Delsarte–Yudin and Cohn–Woo three-point bounds for 11 particles on the sphere S² with the Yukawa repulsion exp(−2.5r)/r

N = 11 classical particles lie on the unit sphere in ℝ³, and r is the chord between two. The energy E sums exp(−2.5r)/r over all 55 pairs, and E₀ is its minimum.

Bounds are rounded outwards (lower ones down, upper ones up). The percentages that pairs and triples leave or close come from the printed bounds.

Write exp(−2.5r)/r as f(t), with t = x·y = 1 − r²/2. The zonal polynomials of S² are P₁ = t, P₂ = (3t² − 1)/2, P₃ = (5t³ − 3t)/2, P₄ = (35t⁴ − 30t² + 3)/8, P₅ = (63t⁵ − 70t³ + 15t)/8, … By the addition theorem, each structure factor S_k = 1 + (2/11) Σ_pairs P_k(t) is a sum of squares. For h = Σ c_k P_k,
E = 60.5 c₀ − 5.5 h(1) + Σ_pairs (f − h) + 5.5 Σ_(k≥1) c_k S_k,
so E₀ ≥ 60.5 c₀ − 5.5 h(1) if h ≤ f and c₁, c₂, … ≥ 0.

Where should h touch f? The uniform moments are ⟨t^j⟩ = 0, 1/3, 0, 1/5, 0, … If S₁ to S_m vanished, a particle's 10 partners would have Σ t^j = 11⟨t^j⟩ − 1 = −1, 8/3, −1, 6/5, −1, … up to j = m. Rule m, the Gauss or Radau quadrature for these sums, puts w partners at each root t of a polynomial. As f's derivatives are nonnegative, its Hermite interpolant there is an h ≤ f. Each has c_k ≥ 0, and proves E₀ ≥ 5.5 Σ w f. The last column is the rule's own 1 + Σ w P_(m+1)(t), which no real configuration can make negative. All entries are calculated from the unrounded t and w.
m | polynomial | t (w) | f(t) | lower bound | S_(m+1)
1 | 10t + 1 | −1/10 (10) | 0.01653 | 0.909 | −3.9
2 | (t + 1)(27t − 5) | −1 (2.41), 5/27 (7.59) | 0.003369, 0.03221 | 1.389 | −3.4
3 | 21t² + 6t − 5 | −0.651 (4.58), 0.366 (5.42) | 0.005854, 0.05312 | 1.731 | −1.2
4 | (t + 1)(25t² + 2t − 5) | −1 (0.81), −0.489 (4.39), 0.409 (4.8) | 0.003369, 0.007752, 0.06071 | 1.8035 | 0.92
At m = 5, 10t³ + 15t² − 3 has a root outside (−1, 1). Rule 4 has S₆ = 4.7, S₇ = −0.66, S₈ = 0.12, S₉ = 0.40, S₁₀ = 1.5. Imposing S_k ≥ 0 up to k = 18 gives 1.8080.

For an explicit h of degree 4, round the nodes to −1, −0.5, −0.5, 0.4, 0.4 (doubled where h is tangent). Calculated unrounded and shown to 6 decimals, f's divided differences are
order 0: 0.003369, 0.007601, 0.007601, 0.059026, 0.059026
order 1: 0.008465, 0.013505, 0.057139, 0.183897
order 2: 0.010081, 0.048482, 0.140842
order 3: 0.027429, 0.102623
order 4: 0.05371
h = 0.003369 + 0.008465(t + 1) + 0.010081(t + 1)(t + 0.5) + 0.027429(t + 1)(t + 0.5)² + 0.05371(t + 1)(t + 0.5)²(t − 0.4)
= 0.01836 + 0.044445t + 0.089108t² + 0.113365t³ + 0.05371t⁴
= 0.058805 + 0.112464 P₁ + 0.090097 P₂ + 0.045346 P₃ + 0.012277 P₄.
Here f − h = (t + 1)(t + 0.5)²(t − 0.4)² f⁽⁵⁾(ξ)/120 ≥ 0, h(1) = 0.318989 and E₀ ≥ 1.803.

Could real particles follow rule 4? Call its shells A, B, C. The polynomials ℓ_a = Σ ℓ_ak P_k that are 1 on shell a and 0 on the others are 0.1852 + 0.1111 P₁ + 0.9259 P₂, 0.1649 − 1.2879 P₁ − 1.4528 P₂, 0.6499 + 1.1768 P₁ + 0.5269 P₂. Sums of their products would be uniform averages, so a pair in shell c, at t, would carry 11 Σ ℓ_ak ℓ_bk P_k(t)/n_k − ℓ_a(1)δ_bc − ℓ_b(1)δ_ac triangles with the other sides a and b, where n_k = 1, 3, 5 counts harmonics. The table uses the unrounded t and ℓ, and takes each triangle on one of its sides.
ab on c | Gram determinant | count
AA on A | −4 | −0.226
AB on A | −2.217 | 0.477
AC on A | −0.349 | −0.436
BB on A | −0.956 | −1.14
BC on A | −0.006 | 5.052
CC on A | −0.669 | 0.179
BB on B | 0.049 | 1.82
BC on B | 0.55 | 1.781
CC on B | 0.263 | 2.077
CC on C | 0.635 | 1.864
The count is negative for AA on A, AC on A and BB on A. The count is positive, although a negative determinant forbids the triangle, for AB on A, BC on A and CC on A.

For three distinct particles x, y, z let u = x·y, v = x·z, p = y·z − uv and q = (1 − u²)(1 − v²). The zonal polynomials of the azimuths about x become Q₀ = 1, Q₁ = p, Q₂ = 2p² − q, Q₃ = 4p³ − 3pq, Q₄ = 8p⁴ − 8p²q + q², Q₅ = 16p⁵ − 20p³q + 5pq², … Averaged over triples, M_k[i, j] = 9⟨u^i v^j Q_k⟩ + ⟨u^(i+j) (1 − u²)^k⟩ is positive semidefinite, by the same addition theorem, and the Gram determinant requires q ≥ p². A semidefinite program adds this up to total degree D, and interval arithmetic verifies its bound.
D | moments | nearest shells t (w) with w > 0.06, uncertified | lower bound | seconds
8 | 40 | …, −0.93 (0.1), −0.67 (1.1), −0.43 (3.5), 0.23 (0.2), 0.42 (4.6) | 1.8133 | 0.2
10 | 66 | …, −0.69 (0.6), −0.46 (3.5), −0.02 (0.4), 0.41 (3.8), 0.49 (0.7) | 1.8247 | 0.3
12 | 101 | …, −0.52 (2.1), −0.39 (1.8), 0.16 (0.6), 0.42 (4.1), 0.54 (0.2) | 1.8299 | 0.7
14 | 146 | …, −0.65 (0.5), −0.45 (3.4), −0.07 (0.3), 0.27 (0.8), 0.44 (3.8) | 1.8324 | 5.6
16 | 203 | …, −0.48 (2.8), −0.35 (0.9), 0.16 (0.5), 0.38 (1.6), 0.46 (2.7) | 1.8338 | 36

The best of 1000 numerical descents has, numerically, the point group C2v and 5 kinds of site (4 + 2 + 2 + 2 + 1), with t from −0.999 to 0.513. Its verified energy gives 1.8338 ≤ E₀ ≤ 1.8554. Pairs alone leave 2.6% of the upper bound. Triples close 11.2% of that at D = 8, 35.2% at D = 10, 46.2% at D = 12, 51.5% at D = 14 and 54.4% at D = 16, leaving 1.2%.

At D = 10 the gain over pairs (uncertified) falls to 94% without M₀, 5% without M₁, 35% without M₂, 29% without M₃ and 86% without M₄. It stays above 95% without any one of q ≥ p² and M₅. At D = 16, S₁ to S₈ are 0.00056, 0.0084, 0.00056, 0.11, 1.1, 3.7, 0.18, 0.18 in the relaxed optimum and 0.00029, 0.0078, 0.022, 0.12, 1.2, 3.3, 0.29, 0.22 in the trial. On the trial, the certificate's slack comes from M₃ (27%), M₄ (19%), M₂ (18%), penalized triangles (16%), M₀ (13%), M₁ (7%) and smaller terms (under 1%). No pair's slack can exceed the gap, so interval bounds on it show that a ground state has every r ≥ 0.49.